Local energies of the spin-1 Ising chain with a field along x and a field along z

Each site n ∈ ℤ has a spin Sₙ of length 1 (ħ = 1), and

H = Σₙ [SᶻₙSᶻₙ₊₁ − 1.5 Sˣₙ − Sᶻₙ].

Bound the ground-state energy per site, e, by Barta's inequality with Jastrow functions.

Bounds are rounded outwards (lower ones down, upper ones and ⟨H⟩ up). Gaps come from the printed bounds.

No off-diagonal element in the z basis is positive. The ground state is then nonnegative, so for any ψ > 0, e is an average of the local energy Hψ/ψ per site over configurations, and at least its minimum. For spins of length s and z component m, put ψ = φ Π √binomial(2s, s + m). A step from m to m ± 1 then contributes s ∓ m in place of a square root. In patterns, +, 0 and − are m = 1, 0 and −1.

For φ = 1 the local energy is −1.5 on the repeated pattern +, 0.5 on −, −2 on +0, −2.5 on +−, −13/6 on ++− and −2.25 on +0+−, and a search of all patterns finds nothing lower than −2.5.

For φ = Πₙ u^((Sᶻₙ)²), lowering Sᶻₙ multiplies φ by u^(−2Sᶻₙ + 1) (with the values before the move).

pattern | local energy | at u = 7/5
+ | −1.5u⁻¹ | −1.0714
0 | −1.5u | −2.1000
− | 2 − 1.5u⁻¹ | 0.9286
+0 | −0.5 − 0.75(u⁻¹ + u) | −2.0857
+− | −1 − 1.5u⁻¹ | −2.0714
+00 | −1/3 − 0.5u⁻¹ − u | −2.0905
+000 | −0.25 − 0.375u⁻¹ − 1.125u | −2.0929

Each piece of the local energy depends on at most two consecutive spins, so a configuration is a path through overlapping words, and the lowest is a cycle. The table shows a few, including the lowest from a search of them all, the pattern 0, so e ≥ −2.1. In units of 1/70, the pieces that depend on a word's last spin and on none later add up to −75 on ++, −147 on +0, −75 on +−, −145 on 0+, −147 on 00, −5 on 0−, −215 on −+, −147 on −0, 65 on −−. With V equal to 0 on +, 0 on 0, −68 on −, adding V(word without its first spin) − V(word without its last) brings each to −147 or more.

For φ = Πₙ u^(Sᶻₙ) v^((Sᶻₙ)²) w^(SᶻₙSᶻₙ₊₁), lowering Sᶻₙ multiplies φ by u⁻¹ v^(−2Sᶻₙ + 1) w^(−Sᶻₙ₋₁ − Sᶻₙ₊₁).

pattern | local energy | at u = 16/11, v = 13/12, w = 11/15
+ | −1.5u⁻¹v⁻¹w⁻² | −1.7701
0 | −0.75(u⁻¹v + uv) | −1.7404
− | 2 − 1.5uv⁻¹w⁻² | −1.7450
+0 | −0.5 − 0.75u⁻¹v⁻¹ − 0.375(u⁻¹vw⁻² + uvw²) | −1.8131
+− | −1 − 0.75(u⁻¹v⁻¹w² + uv⁻¹w²) | −1.7975
0− | 0.5 − 0.375(u⁻¹vw² + uvw⁻²) − 0.75uv⁻¹ | −1.7560
+0+− | −0.75 − 0.75u⁻¹v⁻¹w − 0.1875(u⁻¹vw⁻² + uvw²) − 0.375uv⁻¹w² | −1.7884

With words of three spins, the search finds no cycle below the pattern +0, so e ≥ −1.8131.

For φ = Πₙ u^(Sᶻₙ) v^((Sᶻₙ)²) w^(SᶻₙSᶻₙ₊₁) t^(SᶻₙSᶻₙ₊₂), lowering Sᶻₙ multiplies φ by u⁻¹ v^(−2Sᶻₙ + 1) w^(−Sᶻₙ₋₁ − Sᶻₙ₊₁) t^(−Sᶻₙ₋₂ − Sᶻₙ₊₂).

pattern | local energy | at u = 13/9, v = 13/12, w = 11/15, t = 15/14
+ | −1.5u⁻¹v⁻¹w⁻²t⁻² | −1.5527
0 | −0.75(u⁻¹v + uv) | −1.7361
− | 2 − 1.5uv⁻¹w⁻²t⁻² | −1.2397
+0 | −0.5 − 0.75u⁻¹v⁻¹t⁻² − 0.375(u⁻¹vw⁻² + uvw²) | −1.7561
+0+− | −0.75 − 0.75u⁻¹v⁻¹wt⁻² − 0.1875(u⁻¹vw⁻²t² + uvw²t⁻²) − 0.375uv⁻¹w² | −1.7627
+000 | −0.25 − 0.375(u⁻¹v⁻¹ + u⁻¹vw⁻¹ + uvw) − 0.1875(u⁻¹vt⁻² + uvt²) | −1.76281
+++−0− | −1/6 − 0.25u⁻¹v⁻¹w⁻²t² − 0.5(u⁻¹v⁻¹t⁻¹ + uv⁻¹w) − 0.125(u⁻¹vw²t⁻² + uvw⁻²t²) | −1.7563
+0+−0− | −1/3 − 0.5(u⁻¹v⁻¹wt⁻¹ + uv⁻¹wt⁻¹) − 0.125(u⁻¹vw⁻²t² + u⁻¹vw²t⁻² + uvw⁻²t² + uvw²t⁻²) | −1.7615

With words of five spins, the search finds no cycle below the pattern +000, so e ≥ −1.7629.

A matrix-product state of bond dimension 16 gives e ≤ −1.7227. Each row below optimizes one factor for every product of z components of its type. The factors printed above were simplified, so a row of the same type can do better. A gap is the distance to −1.7227 as a fraction of |e| ≈ 1.7227.

products | factors | e ≥ | gap | some lowest patterns | ⟨H⟩ in ψ | time
one site | 2 | −2.082 | 21% | 0, +− | −1.423 | 0.01 s
pairs, distance ≤ 1 | 3 | −1.801 | 4.5% | −, +0, +− | −1.7181 | 0.02 s
pairs, distance ≤ 2 | 4 | −1.761 | 2.2% | +0, +0+−, +000 | −1.7212 | 0.01 s
pairs, distance ≤ 3 | 5 | −1.751 | 1.6% | +0, ++−, +0+− | −1.72225 | 0.03 s
pairs, distance ≤ 4 | 6 | −1.750 | 1.6% | +0, ++−, +0+− | not computed | 0.1 s
degree ≤ 4, distance ≤ 2 | 14 | −1.742 | 1.1% | +0, +−, +0+− | −1.72212 | 0.04 s
degree ≤ 4, distance ≤ 3 | 27 | −1.734 | 0.66% | +, +0, +− | −1.72263 | 0.7 s

So local energies and that state give −1.734 ≤ e ≤ −1.7227. The lower bound comes from the optimized factors of the row “degree ≤ 4, distance ≤ 3”, by a separate certificate that is not printed. For comparison, locally translation-invariant density matrices on four spins give e ≥ −1.7322 (0.1 s), a gap of 0.0095, which is 1.2 times narrower than the 0.0113 of local energies. Altogether, with those density matrices, −1.7322 ≤ e ≤ −1.7227.